A Delsarte–Yudin test of the axes through an eigenspace embedding of the bilinear-forms graph of 2×3 matrices over GF(2) as a ground state of 1/(r² + 1) on ℝP²⁰

N = 64 undirected axes in ℝ²¹ act as classical particles. Two at an angle θ have the distance r = sin θ. The energy E sums 1/(r² + 1) over all 2016 pairs, and E₀ is its minimum. The candidate is the axes through the vertices of the bilinear-forms graph of 2×3 matrices over GF(2), which is distance-regular with intersection array {21, 12; 1, 6}, projected on the eigenspace 5 of its adjacency matrix and normalized.

Bounds are rounded outwards (lower ones down, upper ones up). Unlike other decimals, differences from a bound (also as percentages) use its printed value.

A vertex has 21, 42 others at graph distances 1, 2. The eigenvalue equation for the inner products t_i at distance i reads 21t₁ = 5, 1 + 8t₁ + 12t₂ = 5t₁, so they are 5/21, −1/7. Their squares sum to 64/21 over all vertices, which confirms the dimension 64/(64/21) = 21. For axes these inner products are squared.

With t = cos²θ, a pair has f(t) = 1/(2 − t). The zonal polynomials of ℝP²⁰ are P₁ = (21t − 1)/20, P₂ = (575t² − 138t + 3)/440, P₃ = (1305t³ − 675t² + 75t − 1)/704, … Decimals are calculated from unrounded values, and then rounded.
t | partners n | f | P₁ | P₂ | P₃
1/49 | 42 | 49/97 | −1/35 | 127/132055 | 479/1294139
25/441 | 21 | 441/857 | 1/105 | −0.0067620 | 0.0018753
So E/N = ½ Σ n f = 2662023/166258. The candidate's structure factors S_k = 1 + Σ n P_k are S₁ = 0, S₂ = 8320/9261, S₃ = 1.0549, so it's a 1-design. Any configuration's S_k are sums of squares, and for h = Σ c_k P_k,
2E/N = 64c₀ − h(1) + Σ n (f − h) + Σ_(k≥1) c_k S_k.
A bound needs h ≤ f and c₁, c₂, … ≥ 0.

Interpolating f at its own 1/49, 1/49, 25/441, 25/441 gives Newton coefficients 49/97, 2401/9409, 0.13131262, 0.067571604, and h = 0.51276363 + 0.27089956 P₁ + 0.12218596 P₂ + 0.036452421 P₃. It proves E₀/N ≥ 15.93728, and misses the candidate by (c₂S₂ + c₃S₃)/2 ≈ 0.0741.

With S₁ = 0 the 63 partners have the mean t = 43/1323, so Jensen's inequality suggests a tangent nearby. At t = 1/30, f = 30/59 and f′ = 900/3481, so the tangent is h = 12480/24367 + (6000/24367) P₁. The slack f − h = (900/3481)(t − 1/30)²/(2 − t) is nonnegative on [0, 1). Hence E₀/N ≥ (64c₀ − h(1))/2 = (64 × 12480/24367 − 2640/3481)/2, and
16.01017 ≤ E₀/N ≤ 16.01140.

These bounds differ by 0.00123, which is 0.87% of the 0.141 saved over random positions. Of the slack, 37.5% comes from t = 1/49 and 62.5% from t = 25/441. The candidate is not a ground state: numerical descent reaches a verified E/N ≤ 16.01080, which is below the candidate's E/N by 0.000598, or 49% of the gap. So 16.01017 ≤ E₀/N ≤ 16.01080.